Effective mass along ∇x from the ground state's density, in a tetragonal lattice with space group P4/mcc

In the infinite continuum, H = −∇² + (∇²√ρ)/√ρ has ground state √ρ, where

ρ = 1 − 0.15 C₁ − 0.6 C₂
C₁ = cos x + cos y
C₂ = sin 2x sin y cos z − sin x sin 2y cos z

The coordinates are the phases of the reciprocal basis vectors, in which ∇² = ∂x² + ∂y² + 0.25∂z². For small k along ∇x the lowest band is φ|k|². Bound φ = m/m*, which is also a mean-field condensate's superfluid fraction at this density.

Bounds and percentage ranges are rounded outwards (lower limits down, upper ones up). Percentages come from the printed numbers.

For periodic u, the state √ρ exp(iκ(x + u)) has energy κ²J, where J = ⟨ρ|∇(x + u)|²⟩ is a mean over the cell. The best u is exact to order κ², so φ = min J. Subdividing the cell proves 0.06 ≤ ρ ≤ 1.94, so φ ≥ 0.06. By Cauchy–Schwarz, any conserved current also gives a lower bound. A uniform one gives φ ≥ 1/⟨1/ρ⟩ ≥ 0.83, and straight streamlines (Leggett) the mean of each line's harmonic mean, φ ≥ 0.86. At fixed x, ρ averages to 1 − 0.15 cos x, so the best u(x) gives the harmonic mean of that, φ ≤ 0.989.

Any u has a residual r = ∇·ρ∇(x + u), and correcting it would lower J by exactly ⟨r (−∇·ρ∇)⁻¹ r⟩. Replacing ρ there by its extremes puts the minimum between J − R/0.06 and J − R/1.94, where R = ⟨r (−∇²)⁻¹ r⟩. These 24 waves are needed, with −∇²f = tf:

wave | t | mean square
f₁ = sin x | 1 | 1/2
f₂ = cos 2x sin y cos z | 5.25 | 1/8
f₃ = cos x sin 2y cos z | 5.25 | 1/8
f₄ = sin x cos y | 2 | 1/4
f₅ = cos x sin y cos z | 2.25 | 1/8
f₆ = sin x cos y cos 2z | 3 | 1/8
f₇ = sin 2x | 4 | 1/2
f₈ = sin 2y cos z | 4.25 | 1/4
f₉ = sin 2x cos 2z | 5 | 1/4
f₁₀ = cos 2x sin 2y cos z | 8.25 | 1/8
f₁₁ = sin 3x cos y | 10 | 1/4
f₁₂ = sin x cos 3y | 10 | 1/4
f₁₃ = cos 3x sin y cos z | 10.25 | 1/8
f₁₄ = cos x sin 3y cos z | 10.25 | 1/8
f₁₅ = sin 3x cos y cos 2z | 11 | 1/8
f₁₆ = sin x cos 3y cos 2z | 11 | 1/8
f₁₇ = sin 4x | 16 | 1/2
f₁₈ = sin 4x cos 2z | 17 | 1/4
f₁₉ = sin 3x cos 3y | 18 | 1/4
f₂₀ = sin 3x cos 3y cos 2z | 19 | 1/8
f₂₁ = sin 4x cos 2y | 20 | 1/4
f₂₂ = sin 2x cos 4y | 20 | 1/4
f₂₃ = sin 4x cos 2y cos 2z | 21 | 1/8
f₂₄ = sin 2x cos 4y cos 2z | 21 | 1/8

∇x·∇C₁ = −f₁ and ∇x·∇C₂ = 2 f₂ − f₃. So u = 0 has r = 0.15 f₁ − 1.2 f₂ + 0.6 f₃ and R = 0.15²×(1/2)/1 + 1.2²×(1/8)/5.25 + 0.6²×(1/8)/5.25 ≈ 0.05411, giving 0.098 ≤ φ ≤ 0.973, which gains nothing from below. Next vary u in f₁, f₂ and f₃.

−∇·(C₁∇f₁) = f₄ + f₇
−∇·(C₂∇f₁) = −(1/2) f₅ + f₁₀ − (3/2) f₁₃
−∇·(C₁∇f₂) = (13/8) f₅ + (25/8) f₁₀ + (29/8) f₁₃
−∇·(C₂∇f₂) = (1/8) f₄ + (3/16) f₆ − (5/8) f₁₁ − (5/8) f₁₂ − (11/16) f₁₅ − (11/16) f₁₆ + f₁₇ + (17/16) f₁₈ + (9/8) f₁₉ + (19/16) f₂₀ − (5/4) f₂₁ − (21/16) f₂₃
−∇·(C₁∇f₃) = (13/8) f₅ + (17/8) f₈ + (25/8) f₁₀ + (29/8) f₁₄
−∇·(C₂∇f₃) = (1/8) f₄ + (3/16) f₆ − (1/4) f₇ − (5/16) f₉ + (5/8) f₁₁ − (5/8) f₁₂ + (11/16) f₁₅ − (11/16) f₁₆ − (9/8) f₁₉ − (19/16) f₂₀ + (5/4) f₂₂ + (21/16) f₂₄

With coefficients c₁, c₂ and c₃, J = 1 − 0.15 c₁ + 0.3 c₂ − 0.15 c₃ + 0.5 c₁² + 0.65625 c₂² + 0.65625 c₃². Near its minimum, u = 0.15 f₁ − 0.23 f₂ + 0.11 f₃ has J ≈ 0.9459 and
r = 0.0075 f₂ + 0.0225 f₃ + 0.0135 f₄ − 0.07425 f₅ − 0.0135 f₆ + 0.006 f₇ + 0.0350625 f₈ − 0.020625 f₉ + 0.03375 f₁₀ + 0.1275 f₁₁ + 0.045 f₁₂ − 0.2600625 f₁₃ + 0.0598125 f₁₄ + 0.14025 f₁₅ + 0.0495 f₁₆ − 0.138 f₁₇ − 0.146625 f₁₈ − 0.2295 f₁₉ − 0.24225 f₂₀ + 0.1725 f₂₁ + 0.0825 f₂₂ + 0.181125 f₂₃ + 0.086625 f₂₄.
Then R ≈ 0.00477 (its largest parts being 17% from f₁₃, 15% from f₁₉ and 12% from f₁₇), so 0.866 ≤ φ ≤ 0.944. The best u has the symmetry of ∇x·∇ρ, and all such waves up to a cutoff give:

symmetrized waves in u | J ≤ | φ ≥ | φ ≤ | width/(1 − φ) | time
16 with t ≤ 5.25 | 0.946 | 0.871 | 0.944 | 121% | 18 ms
36 with t ≤ 10 | 0.945 | 0.878 | 0.943 | 107% | 2 ms
83 with t ≤ 17.25 | 0.943 | 0.904 | 0.942 | 63% | 2 ms
187 with t ≤ 30 | 0.9401 | 0.9333 | 0.9399 | 11% | 4 ms
417 with t ≤ 52.25 | 0.9396 | 0.9375 | 0.9395 | 3.3% | 26 ms

So 1.0643 ≤ m*/m ≤ 1.0667. The table's percentages take 1 − φ as 0.0605. Second order in ρ − 1 gives 1 − 0.05411, which is provably too high, by 10% to 14% of 1 − φ. Along ∇z, φ lies in [0.9954, 0.9955], so that direction is lighter.

Changing the modulation gives:

ρ | second order | certified φ
1 − 0.075 C₁ − 0.3 C₂ | 0.9865 | [0.9861, 0.9862]
1 − 0.6 C₂ | 0.9571 | [0.9509, 0.9524]
1 − 0.15 C₁ | 0.9888 | [0.9886, 0.9887]